Rabi-coupled bosons on the chain of fused hexagons at filling 1

Each site of the infinite chain of fused hexagons (two legs ABAB…, with rungs between the A sites) holds any number of bosons a and b, with n = n_a + n_b. An A site (1/2 of all) has 2 leg bonds and 1 rung bond, and a B site has 2 leg bonds.
H = −Σ_leg K_ij − 2 Σ_rung K_ij + Σ u_i, with K_ij = a_i†a_j + b_i†b_j + h.c. and u = (3/2)n_a(n_a − 1) + (3/2)n_b(n_b − 1) + (3/2)n_a n_b − ½(a†b + b†a).
Bound e, the lowest energy per site at mean density ⟨n⟩ = 1.

Bounds and percentage ranges are rounded outwards (lower ends down, upper ends up). Gaps and other percentages come from the printed numbers.

Anderson's bound writes H as a sum of overlapping cluster Hamiltonians h, each at least its lowest level. A chemical potential handles the density: replacing u by v = u + 2.38n shifts e by 2.38. Each h conserves N = Σ n, so small N can be diagonalized (levels at or near the minimum are rounded down, to certified floors). For the tail of large N, h is bounded by a sum of one-site floors, since ±K_ij ≤ n_i + n_j, and minimizing over the composition, with a†b + b†a ≤ n, gives u ≥ (9/8)n² − 2n.
A leg bond, from A to B, has h = −K₁₂ + ¼v₁ + ½v₂. For N = 0…4 the lowest levels are 0, −0.3223, −0.321, 0.028, 0.731. For whole n the floor is 0.28125n² − 0.905n ≥ n − 3.18375 on A and 0.5625n² − 0.81n ≥ n − 1.37 on B, so h ≥ N − 4.55375, which is at least 0.4462 from N = 5 on.
A rung bond has h = −2K₁₂ + ½(v₁ + v₂). For N = 0…5 the lowest levels are 0, −1.06, −1.626, −1.6671, −1.175, −0.141. For whole n the floor is 0.5625n² − 1.81n ≥ 2n − 6.3675 on each end, so h ≥ 2N − 12.735, which is at least −0.735 from N = 6 on.
So e ≥ −2.38 − 0.3223 + 1/4 × (−1.6671) ≥ −3.120.

For the star of bonds around an A site, let h be 0.84u + 1.34n at the centre, plus the mean of u + 2.09n − 2K over its 2 leg neighbours, plus 0.16u + 0.75n − K for its rung neighbour. For N = 0…9 the lowest levels are 0, −0.899, −1.426, −1.679, −1.6993, −1.503, −1.098, −0.489, 0.321, 1.33. For whole n the floor is 0.945n² − 3.34n ≥ 0.76n − 4.42 on the centre, 0.5625n² − 0.955n ≥ 0.76n − 1.18 on each of 2 tips and 0.18n² − 0.57n ≥ 0.76n − 2.44 on one tip, so h ≥ 0.76N − 9.22, which is at least −1.62 from N = 10 on. The stars add up to H with u replaced by u + 2.09n, so e ≥ −2.09 + 1/2 × (−1.6993) ≥ −2.940.

Trial states bound e from above. The best Gutzwiller product of one-site states that was found has probabilities P(0), P(1), … ≈ 0.206, 0.442, 0.272, 0.070, 0.009, 0.001, <0.001, … with |⟨a⟩| = 0.77 and |⟨b⟩| = 0.77 on A, and 0.393, 0.464, 0.129, 0.013, 0.001, <0.001, … with |⟨a⟩| = 0.60 and |⟨b⟩| = 0.60 on B. From its unrounded amplitudes, on-site energy 0.271 and hopping −3.0178 give e ≤ −2.746. Products of clusters of 2 and 1 sites, holding all the rung bonds, give −2.773. Matrix-product states of bond dimension 2, 4 and 8 give −2.800, −2.820 and −2.827.

In the table, a cluster's bonds first have equal weights within a class, each with its share of its ends. Then each u, n and bond gets its own weight. The chemical potential is optimized for every entry. Sectors up to the listed N (lower for a row's smaller clusters) are certified one by one, on symmetric states, which hold the lowest level by Perron–Frobenius. An asterisk means that the tail's floor is reached, so a higher N could do better. Gaps from the reweighted bounds to −2.827 are relative to T = 3.04, the size of the hopping energy in the matrix-product state.
clusters | sites | N ≤ | states in the largest sector | e ≥ (equal) | e ≥ (reweighted) | gap | seconds
bonds | 2, 2 | 18 | 1330 | −3.118 | −3.081* | 8.4% | 1
pairs of adjacent bonds of one class + rung bonds | 3, 3, 2 | 10 | 1547 | −3.052 | −2.999 | 5.7% | 0.7
stars | 4, 3 | 12 | 26244 | −2.964 | −2.940 | 3.7% | 3

Once averaged over the lattice's symmetries, a state has the same ⟨n⟩, ⟨u⟩ and ⟨K⟩ throughout each class, and reweighting exploits that. The optimum of the equally weighted stars has these uncertified averages (leaving out a cluster whose bonds' best weights are nearly 0, where any missing share lies):
part | averages | its best share of the class's u or K
α: 1 A site of degree 3 | ⟨n⟩ = 1.28, ⟨u⟩ = 0.47 | 0.83
β: 2 B sites of degree 1 | ⟨n⟩ = 0.71, ⟨u⟩ = −0.11 | 0.99
γ: 1 A site of degree 1 | ⟨n⟩ = 1.36, ⟨u⟩ = 0.53 | 0.17
2 leg bonds α–β | ⟨K⟩ = 1.83 | 0.99
1 rung bond α–γ | ⟨K⟩ = 2.58 | 1.00
After reweighting, ⟨u⟩ = 0.40 on A sites, ⟨u⟩ = −0.10 on B sites, ⟨K⟩ = 1.87 on leg bonds and ⟨K⟩ = 2.44 on rung bonds. Leaving the weights of n, of u or of the bonds unoptimized gives −2.949, −2.954 or −2.949. With all weights free, also making equivalent sites agree on every P(n) up to n = 4 adds nothing visible. Thus −2.940 ≤ e ≤ −2.827, and the Gutzwiller bound is too high by 2.6% to 6.4% of T.

With the hopping scaled by s, using reweighted pairs of adjacent bonds of one class + rung bonds:
s | e ≥ | Gutzwiller e ≤
1/4 | −0.837 | −0.685
1/2 | −1.494 | −1.297
3/4 | −2.232 | −2.003
5/4 | −3.780 | −3.509
3/2 | −4.569 | −4.282
2 | −6.160 | −5.850
As e is concave in s, the true hopping energy at s = 1 is at least (−6.16 + 2.827)/1 = −3.333 and at most (−2.827 + 1.494)/0.5 = −2.666.